A characteristic polynomial for hard-core bosons on a hexagon

The bonds ⟨ij⟩ are 1–2, 1–6, 2–3, 3–4, 4–5, 5–6. N bosons, at most one to a site, have H = Σ [V nᵢnⱼ − t(bᵢ†bⱼ + bⱼ†bᵢ)]. Enclose the lowest eigenvalue E₀ for
  (a) N = 4; t = 1; V = 6
  (b) N = 4; t = 1; V = 3
  (c) N = 4; t = 3; V = 1
  (d) N = 4; t = 3; V = −1

Bounds are rounded outwards (lower ones down, upper ones up). Percentages come from the rounded numbers as printed.

(a) No off-diagonal element is positive, so by Perron–Frobenius some ground state is nonnegative and has every symmetry. Up to the site permutations (1 2 3 4 5 6) and (1 3)(4 6), the amplitudes (with their weights) are ψ₁ on 111100 (6), ψ₂ on 111010 (6), ψ₃ on 110110 (3). The weight w counts the configurations that share an amplitude. H is symmetric for the squared norm Σ wψ², and ⟨H⟩ = Σ wψ(Hψ)/Σ wψ². On the amplitudes, H acts as
  (Hψ)₁ = 18ψ₁ − 2ψ₂
  (Hψ)₂ = −2ψ₁ + 12ψ₂ − 2ψ₃
  (Hψ)₃ = −4ψ₂ + 12ψ₃
The sums of the principal minors, size by size, are 18 + 12 + 12 = 42; 212 + 216 + 136 = 564; 2400. So q(x) = det(x − H) = x³ − 42x² + 564x − 2400.

Expand about a whole number just below the spectrum: q(8 + u) = u³ − 18u² + 84u − 64. The roots u are real because H is Hermitian, and positive because the signs alternate. With cₖ the coefficient of uᵏ, Σ 1/u = −c₁/c₀ and Σ 1/u² = (c₁² − 2c₀c₂)/c₀², and each sum exceeds the term of the lowest root. Σ 1/u = 21/16 gives E₀ ≥ 8.7619 (Newton's step), and Σ 1/u² = (84² − 2·64·18)/64² gives E₀ ≥ 8 + 64/√4752 ≥ 8.9284. The quotient of the sums is a weighted mean of the roots, so E₀ ≤ 8 + 84·64/4752 ≤ 9.1314. The trial state ψ = (2, 9, 12) has Hψ = (18, 80, 108) and ⟨H⟩ = (216 + 4320 + 3888)/(24 + 486 + 432) = 1404/157 ≤ 8.9427.

Hence 8.9284 ≤ E₀ ≤ 8.9427, a gap of 0.47% of the trial energy's depth below the best unsymmetrized configuration (at 12). Numerically (uncertified) E₀ ≈ 8.9422, so the lower bound has 97% of the slack.

(b) Now
  (Hψ)₁ = 9ψ₁ − 2ψ₂
  (Hψ)₂ = −2ψ₁ + 6ψ₂ − 2ψ₃
  (Hψ)₃ = −4ψ₂ + 6ψ₃
The minors add to 9 + 6 + 6 = 21; 50 + 54 + 28 = 132; 228. So q(x) = x³ − 21x² + 132x − 228.

Now q(2 + u) = u³ − 15u² + 60u − 40. Σ 1/u = 3/2 gives E₀ ≥ 2.6666, and Σ 1/u² = (60² − 2·40·15)/40² gives E₀ ≥ 2 + 40/√2400 ≥ 2.8164. Their quotient gives E₀ ≤ 2 + 60·40/2400 ≤ 3.0000. The trial state ψ = (1, 3, 4) has Hψ = (3, 8, 12) and ⟨H⟩ = (18 + 144 + 144)/(6 + 54 + 48) = 17/6 ≤ 2.8334.

Hence 2.8164 ≤ E₀ ≤ 2.8334, a gap of 0.54% of the trial energy's depth below the best unsymmetrized configuration (at 6). Numerically E₀ ≈ 2.8290, so the lower bound has 74% of the slack.

(c) Now
  (Hψ)₁ = 3ψ₁ − 6ψ₂
  (Hψ)₂ = −6ψ₁ + 2ψ₂ − 6ψ₃
  (Hψ)₃ = −12ψ₂ + 2ψ₃
The minors add to 3 + 2 + 2 = 7; −30 + 6 − 68 = −92; −276. So q(x) = x³ − 7x² − 92x + 276.

Now q(−9 + u) = u³ − 34u² + 277u − 192. Σ 1/u = 277/192 gives E₀ ≥ −8.3069, and Σ 1/u² = (277² − 2·192·34)/192² gives E₀ ≥ −9 + 192/√63673 ≥ −8.2392. Their quotient gives E₀ ≤ −9 + 277·192/63673 ≤ −8.1647. The trial state ψ = (3, 6, 7) has Hψ = (−27, −48, −58) and ⟨H⟩ = (−486 − 1728 − 1218)/(54 + 216 + 147) = −1144/139 ≤ −8.2302.

Hence −8.2392 ≤ E₀ ≤ −8.2302, a gap of 0.088% of the trial energy's depth below the best unsymmetrized configuration (at 2). Numerically E₀ ≈ −8.23701, so the upper bound has 76% of the slack.

(d) Now
  (Hψ)₁ = −3ψ₁ − 6ψ₂
  (Hψ)₂ = −6ψ₁ − 2ψ₂ − 6ψ₃
  (Hψ)₃ = −12ψ₂ − 2ψ₃
The minors add to −3 − 2 − 2 = −7; −30 + 6 − 68 = −92; 276. So q(x) = x³ + 7x² − 92x − 276.

Now q(−13 + u) = u³ − 32u² + 233u − 94. Σ 1/u = 233/94 gives E₀ ≥ −12.5966, and Σ 1/u² = (233² − 2·94·32)/94² gives E₀ ≥ −13 + 94/√48273 ≥ −12.5722. Their quotient gives E₀ ≤ −13 + 233·94/48273 ≤ −12.5462. The trial state ψ = (4, 6, 7) has Hψ = (−48, −78, −86) and ⟨H⟩ = (−1152 − 2808 − 1806)/(96 + 216 + 147) = −1922/153 ≤ −12.5620.

Hence −12.5722 ≤ E₀ ≤ −12.5620, a gap of 0.11% of the trial energy's depth below the best unsymmetrized configuration (at −3). Numerically E₀ ≈ −12.5717, so the upper bound has 95% of the slack.